The ground-state spin of Mn₇ as a 7-site fragment of the triangular lattice

Sites 1, 4, 5, 6 are Mn³⁺ (s = 2); sites 2, 3, 7 are Mn²⁺ (s = 5/2). H = Σ J Sᵢ·Sⱼ over 10 bonds (model values, cm⁻¹):
J = 4 on 1–2, 1–3, 2–4, 3–4, 3–6, 4–7, 6–7
J = −4 on 4–5
J = 2 on 2–3, 3–7
Without diagonalizing, which total spin from 1/2 to 31/2 has the least energy E(S)? M is the total Sᶻ.

Bounds are rounded outwards (lower ones down, upper ones up) unless marked “about”. Differences and the percentage come from the printed bounds.

Lieb–Mattis fails on the loop 1–2–3–1, with its 3 antiferromagnetic bonds. A best collinear state turns 2, 3, 7 down and frustrates 2–3, 3–7, for an energy −181 + 2×25 = −131 and |M| = 1/2.

S(A) sums the spins on the sites A, and a ⊗ b → c gives the sizes of two spins and of their sum. In a coupled state Sᵢ acts as gᵢS(A) (projection theorem), with g = 1 at first. Joining A to B adds the energy K times the product S(A)·S(B), where K = Σ J gᵢgⱼ over the bonds between them:
  Align S(2,3) to 5: g = 1/2, inner bonds 2×6.25 = 12.5.
  Align S(4,5,6) to 6: g = 1/3, inner bonds −4×4 = −16.
  S(4,5,6) with S₇, 6 ⊗ 5/2 → 7/2: product (15.75 − 42 − 8.75)/2 = −17.5, K = 2×4×(1/3) = 8/3, energy −140/3; g scales by (42 − 17.5)/15.75 = 14/9 and −5/9.
  S₁ with S(4,5,6,7), 2 ⊗ 7/2 → 11/2: product (35.75 − 6 − 15.75)/2 = 7, K = 0, energy 0; g scales by (6 + 7)/35.75 = 4/11 and 7/11.
  S(1,4,5,6,7) with S(2,3), 11/2 ⊗ 5 → 1/2: product (0.75 − 35.75 − 30)/2 = −32.5, K = 2×4×(4/11)×(1/2) + 3×4×(98/297)×(1/2) + 2×(−35/99)×(1/2) = 305/99, energy −19825/198.
So min E ≤ 12.5 − 16 − 140/3 − 19825/198 = −14879/99, with S = 1/2. A matrix-product state certifies E(1/2) ≤ −152.64. Any sector with a lower bound above that is out.

Split H − 20M into solvable pieces, whose minima add up to a lower bound. M′ is a piece's own M:
  4 S₁·S₂ − 10M′ is least at 2 ⊗ 5/2 → 3/2: 4×(−5.5) − 10×(3/2) = −37; likewise S₆·S₇
  2 S₂·S₄ − 5M′ is least at 5/2 ⊗ 2 → 3/2: 2×(−5.5) − 5×(3/2) = −18.5; likewise S₄·S₇
  −4 S₄·S₅ is least at 2 ⊗ 2 → 4: 4×(−4) = −16
  4 S₃·S(1,6) − 10M′ is least at 5/2 ⊗ 4 → 3/2: 4×(−12.5) − 10×(3/2) = −65
  S(2,3,4)² − 5M′ is least at spin 2: 6 − 5×2 = −4; likewise S(3,4,7)²
Bonds in several pieces get their full J: 2×2 = 4 on 2–4, 3–4 (and bonds equivalent by symmetry). The pieces' fields total 2×10 = 20 on 1, 6; 10 + 2×5 = 20 on 2, 3, 7; 4×5 = 20 on 4; 0 on 5. The field missing on single spins costs at most 20×2 = 40. Subtract the squares' s(s+1) terms, 47. The sum is −2×37 − 2×18.5 − 16 − 65 − 2×4 − 40 − 47 = −287, so at M = S, E(S) ≥ −287 + 20S. That reaches −152.64 at S ≈ 6.72, and excludes S ≥ 15/2.

A moment bound minimizes ⟨H⟩ requiring only ⟨O†O⟩ ≥ 0 for spin polynomials O of a given degree (at degree 3, scalars and vectors on connected sites), and that S² acts as S(S+1) in the moments used. Optimality adds two facts about a sector's lowest state: ⟨[H, Sᵢ·Sⱼ×Sₖ]⟩ = 0, and ⟨[O, [H, O]]⟩ ≥ 0 for O = Σ c Sᵢ·Sⱼ. Certified bounds on E(S) (costs are for S = 1/2), with a dash where one wasn't run:
S | multiplets | degree 1 (13 moments, <0.1 s) ≥ | degree 2 (140, <0.1 s) ≥ | + optimality (140, 0.2 s) ≥ | + degree 3 (556, 0.5 s) ≥ | trial ≤
1/2 | 674 | −191.14 | −152.80 | −152.75 | −152.65 | −152.64
3/2 | 1250 | −189.80 | −150.95 | −150.90 | −150.66 | −150.64
5/2 | 1650 | −186.11 | −147.69 | – | – | –
7/2 | 1835 | −180.79 | −142.76 | – | – | –
9/2 | 1812 | −173.65 | −135.62 | – | – | –
11/2 | 1623 | −164.52 | −126.06 | – | – | –
13/2 | 1330 | −153.18 | −113.89 | – | – | –
The spins not listed are already excluded.

Degree 1 removes none; degree 2 removes S = 3/2 to 13/2. E(1/2) is enclosed to 0.01 cm⁻¹ (0.0066% of 152.64). So the ground state has S = 1/2, as the collinear state suggests. The lowest level of another spin lies between −150.66 + 152.64 = 1.98 and −150.64 + 152.65 = 2.01 cm⁻¹ higher. In H − hM, no higher spin crosses before h = 1.98 cm⁻¹, about 2.1 T at g = 2 (0.9337 cm⁻¹ per tesla).

Uncertified, symmetrized ⟨Sᵢ·Sⱼ⟩ at S = 1/2 in the last relaxation (trial state in brackets), for one bond of each symmetry class: −6.03 (−6.03) on 1–2, −5.77 (−5.77) on 1–3, 6.00 (6.00) on 2–3, −5.62 (−5.62) on 2–4, −5.39 (−5.39) on 3–4, 3.92 (3.92) on 4–5.